An off-centre donor in a parabolic well and a perpendicular magnetic field

The confinement has ω_z = 2, and B = 3 lies along z. In effective atomic units and without spin, H = ½(p + A)² + 2(z − 1)² − 1/r, with A = (−1.5y, 1.5x, 0). Enclose E, the lowest level with L_z = m = −1, in the 3D continuum.

Bounds, including intermediate ones, are rounded outwards (lower ones down, upper ones up). Gaps and percentages come from the printed numbers.

In this sector H = H₀ − 1/r with H₀ = ½p² + 1.125ρ² + 2z² − 4z + 0.5, where ρ² = x² + y². Its transverse frequency is 1.5. Its spectrum in the sector starts at E₀ = 2·1.5 + 0.5·2 − 1.5 = 2.5.

Dropping the harmonic terms leaves the Coulomb level n = 2, so E ≥ −1/8 − 1.5. By the diamagnetic inequality, 0.235(p + A)² − 1/r ≥ −0.5/0.47. The rest of H is at least 1.5230, so E ≥ 0.4591. The tangent 1.125ρ² ≥ 1.4309 − 0.455/ρ² turns |m| = 1 into 0.3 and n into 1.3, so dropping the well in z, E ≥ −0.3650. Giving 0.115p² to the attraction puts its level n = 2 at −0.125/0.23. Then H₀ − 0.115p² starts at 4·√0.77 − 1.5 ≥ 2.0099. Together, E ≥ 1.4664. From above, the trial function r e^(−λr) with nℓ = 2p has ⟨H⟩ = 0.5λ² − 0.5λ + 0.5 + 9.75/λ², and λ = 2.2 gives E ≤ 3.8345.

To prove E ≥ ε, show that H − ε has no negative eigenvalue. For a share t of the kinetic energy, write H − ε = [t(p² + λ²)/2 − 1/r] + W. The bracket is diagonal in the Sturmians, which are Coulomb functions with the common exponent λ and ⟨1/r⟩ = 1. Its entries are tλn − 1, with n = radial nodes + ℓ + 1, so only the first few are negative. If W ≥ 0, then W ≥ WP(PWP)⁻¹PW for any projector P (Aronszajn), and with P on a few Sturmians that leaves a finite matrix. For one function φ, with w = ⟨s, Wφ⟩ on each Sturmian s, the determinant changes sign, so that one negative eigenvalue is lifted, if ⟨φ, Wφ⟩ + Σw²/(tλn − 1) < 0. Sturmians left out of a table have w = 0.

Take t = 0.128, λ = 3 and ε = 1.65. Then H₀ − 0.064p² starts at 4·√0.872 − 1.5 ≥ 2.2352. That is at least ε + tλ²/2 = 2.226, so W ≥ 0. For the single Sturmian φ with nℓ = 2p,
  Wφ = [5.232/r − 5.65 + 1.125ρ² + 2z² − 4z]φ.
The table has each operator's element between s and φ at λ = 1. By scaling, w is their sum with the weights −5.65/3 ≈ −1.8833, 1.125/3³ ≈ 0.041667, 2/3³ ≈ 0.074074 and −4/3² ≈ −0.44444, plus 5.232 for s = φ.
s (nℓ) | overlap | ρ² | z² | z | w | tλn − 1 | w²/(tλn − 1)
2p | 2 | 12 | 3 | 0 | 2.188 | −0.232 | −20.64
3p | −1 | −18 | −9/2 | 0 | 0.8000 | 0.152 | 4.211
3d | 0 | 0 | 0 | 3 | −1.333 | 0.152 | 11.69
4p | 0 | 18√10/5 | 9√10/10 | 0 | 0.6852 | 0.536 | 0.8759
4d | 0 | 0 | 0 | −√6/2 | 0.5443 | 0.536 | 0.5527
4f | 0 | −8√15/5 | 8√15/5 | 0 | 0.2008 | 0.536 | 0.07523
5p | 0 | −6√5/5 | −3√5/10 | 0 | −0.1615 | 0.92 | 0.02835
5f | 0 | 2√30/5 | −2√30/5 | 0 | −0.07100 | 0.92 | 0.0055
The last column and ⟨φ, Wφ⟩ = 2.188 add up to −1.0 < 0. That lifts the bracket's only negative entry, so E ≥ 1.65.

Now P takes all Sturmians with n ≤ N. The upper bound is Rayleigh–Ritz's in the same shells, with its own λ, and both are checked in interval arithmetic.
N | functions | λ | t | lower | upper | gap/binding | seconds, given λ
2 | 1 | 2.8 | 0.14 | 1.66 | 3.9 | 3.0 | 0.01
3 | 3 | 3 | 0.118 | 1.725 | 2.34 | 0.83 | 0.01
4 | 6 | 3.5 | 0.092 | 1.748 | 1.93 | 0.25 | 0.01
6 | 15 | 3.5 | 0.09042 | 1.7609 | 1.781 | 0.027 | 0.02
8 | 28 | 3.5 | 0.09031 | 1.76192 | 1.7637 | 0.0024 | 0.02
11 | 55 | 5 | 0.0508 | 1.761979 | 1.762061 | 1.1e-4 | 0.04
15 | 105 | 6 | 0.03686 | 1.7620215 | 1.76202700 | 7.5e-6 | 0.1
21 | 210 | 6 | 0.036 | 1.7620268555 | 1.7620268568 | 1.8e-9 | 0.1
The binding energy obeys 0.7379731432 ≤ E₀ − E ≤ 0.7379731445, and relative gaps use its lower end. The earlier lower bounds fall short of the best upper one by 459% (free atom), 177% (diamagnetic inequality), 288% (tangent), 40% (shared kinetic energy) and 15% (one-function projection).

Keeping only the lowest angular momenta, at N = 11 and the same λ, with t searched afresh:
max ℓ | its weight in ψ at N = 21 (uncertified) | lower | upper
1 | 0.4944 | 1.51 | 3.6
2 | 0.3983 | 1.715 | 2.15
3 | 0.0983 | 1.7597 | 1.809
4 | 0.0088 | 1.76182 | 1.7635
5 | 1.4e-4 | 1.76190 | 1.76218

The best Ritz function's moments (uncertified), with the first trial's in brackets, are ⟨1/r⟩ ≈ 0.767 (1.10), ⟨ρ²⟩ ≈ 1.24 (1.24), ⟨z²⟩ ≈ 1.08 (0.310) and ⟨z⟩ ≈ 0.910 (0).

Other levels, bounded the same way:
sector | level | lower | upper | level − E ≥ | ≤
m = 0 | 1 | 1.49041 | 1.49042 | −0.27162 | −0.27160
m = −2 | 1 | 1.87602 | 1.87603 | 0.11399 | 0.11401
m = −3 | 1 | 1.94698 | 1.94702 | 0.18495 | 0.18500

The sector's lowest level of H + gz is concave in g, and its slope is the mean ⟨z⟩. So the chords between lower bounds at ±g and E ≤ 1.7620268568 enclose that mean.
g | lower at g | lower at −g | mean ≥ | ≤
1 | 2.5471448147 | 0.7234936915 | 0.78 | 1.04
0.1 | 1.8517732545 | 1.6697411051 | 0.897 | 0.923
0.01 | 1.7711155983 | 1.7529127186 | 0.9088 | 0.9115